Quantum free energy of scalar vibrations on the stacked square–octagon lattice with two types of bond at T = 1/10

The infinite stacked square–octagon lattice has sites A, B, C and D in each cell (r₁,r₂,r₃). With a bare letter meaning cell 0, the bonds of type 1 are the translates of A–A(0,0,1), A–B, A–C, B–B(0,0,1), B–D, C–C(0,0,1), C–D and D–D(0,0,1); those of type 2 are the translates of A–D(0,−1,0) and B–C(−1,0,0). Each site has one displacement u, with mass 1. Bonds have energy ½κ(u − u′)², with κ = 3 on type 1 and 1 on type 2. With ħ and Boltzmann's constant 1, bound W, the excess of the quantum over the classical free energy per mode.

Bounds are rounded outwards (lower ones down, upper ones up), and the gaps between them come from the printed numbers.

W is the mean of g = T ln(sinh y/y), y = 5√x, over the eigenvalues x = ω² of D, the matrix of force constants. As a sum of T ln(1 + x/ν²) over Matsubara frequencies ν, g(x) has derivatives of alternating sign. The largest absolute row sum of D is 26, so x ≤ 26.

Summing the squares in a row of Dᵏ gives the diagonal of D²ᵏ.
D²: 13² + 4×3² + 1² = 206; D⁴: 206² + 4×78² + 26² + 5×18² + 2×9² + 2×6² + 4×3² = 69338; D⁶: 3640² + 2×1797² + 2×1773² + 5×702² + 598² + 2×351² + 2×234² + 2×162² + 4×117² + 4×81² + 12×27² + 2×18² + 4×9² + 2×3² = 29315840.

For k = 0, 1, …, the moments mₖ = ⟨xᵏ⟩ begin 1, 13, 206, 3640, 69338, 1396018, 29315840, 636070084. The means of (26 − x)xᵏ begin 13, 132, 1716, 25302, 406770, 6980628.

A Gauss, Radau or Lobatto rule replaces the spectrum by a few weighted nodes with the same moments up to order K, fixing none, one or both ends of x's range as nodes. The others are the roots of a polynomial that is orthogonal under the weight which vanishes at those ends. The rule integrates a Hermite interpolant of g, whose remainder has one sign, so rules with a node at 0 give lower bounds and the others upper bounds.
K = 1: Lobatto gives (1/2) g(0) + (1/2) g(26), so W ≥ 1.078.
   Gauss gives g(13), so W ≤ 1.445.
K = 2: Radau gives (37/206) g(0) + (169/206) g(206/13), so W ≥ 1.330.
   Radau gives (169/206) g(132/13) + (37/206) g(26) ≈ 1.0231 + 0.3873, so W ≤ 1.411.
K = 3: Lobatto gives (37/338) g(0) + (132/169) g(13) + (37/338) g(26) ≈ 0 + 1.128 + 0.236, so W ≥ 1.364.
   Gauss, from the roots of x² − 26x + 132, gives 0.5000 g(13 − √37) + 0.5000 g(13 + √37) ≈ 0.4940 + 0.9032, so W ≤ 1.398.
K = 4: Radau, from the roots of 814x² − 25259x + 172338, gives 0.06763 g(0) + 0.6023 g(10.13) + 0.3301 g(20.90) ≈ 0 + 0.750 + 0.628, so W ≥ 1.378.
   Radau, from the roots of 814x² − 17069x + 65868, gives 0.3301 g(5.099) + 0.6023 g(15.87) + 0.06763 g(26) ≈ 0.270 + 0.978 + 0.146, so W ≤ 1.394.
K = 5: Lobatto, from the roots of 22x² − 572x + 3219, gives (105/2146) g(0) + 0.45107 g(8.2375) + 0.451072 g(17.7625) + (105/2146) g(26) ≈ 0 + 0.49589 + 0.78178 + 0.10551, so W ≥ 1.3831.
   Gauss, from the roots of 37x³ − 1443x² + 15500x − 38922, gives 0.2100 g(3.615) + 0.57993 g(13) + 0.21003 g(22.385) ≈ 0.1378 + 0.8376 + 0.4159, so W ≤ 1.3913.
K = 6: Radau, from the roots of 32435x³ − 1456739x² + 19538519x − 74721768, gives 0.03675 g(0) + 0.318448 g(6.57770) + 0.497912 g(15.0255) + 0.146893 g(23.3094) ≈ 0 + 0.30504 + 0.78291 + 0.29765, so W ≥ 1.3856.
   Radau, from the roots of 32435x³ − 1073191x² + 9566271x − 18601722, gives 0.14689 g(2.6906) + 0.497912 g(10.9745) + 0.31845 g(19.422) + 0.036748 g(26) ≈ 0.07938 + 0.65045 + 0.58115 + 0.07924, so W ≤ 1.3903.

Gaps are relative to the last row's midpoint, W ≈ 1.39, and some odd K are skipped.
K | W ≥ | W ≤ | gap/W
6 | 1.3856 | 1.3903 | 0.34%
7 | 1.3867 | 1.3896 | 0.21%
8 | 1.3876 | 1.3894 | 0.13%
10 | 1.38847 | 1.38911 | 0.046%
12 | 1.38874 | 1.38902 | 0.020%
14 | 1.38884 | 1.38898 | 0.010%
16 | 1.388894 | 1.388956 | 0.0045%
These rules and 16 exact moments took 0.2 s. The Wigner–Kirkwood series begins 65/12 − 2575/36 + 162500/81 − 108340625/1512 ≈ −69714, with growing terms. Over a range of T, K = 8 gives:
T | W ≥ | W ≤
2/5 | 0.892470 | 0.892488
1/5 | 1.17756 | 1.17800
1/10 | 1.3876 | 1.3894
1/20 | 1.5266 | 1.5297
1/40 | 1.6130 | 1.6172

Doubling the mass of every B changes the moments to 1, 91/8, 2659/16, 88777/32, 3224755/64, …, and K = 16 then gives 1.270808 ≤ W′ ≤ 1.270878. The reduced isotopic partition-function ratio r per B has ln r = 4(W − W′)/T, so 4.7206 ≤ ln r ≤ 4.7260, where Bigeleisen and Mayer's first-order formula gives 27.1.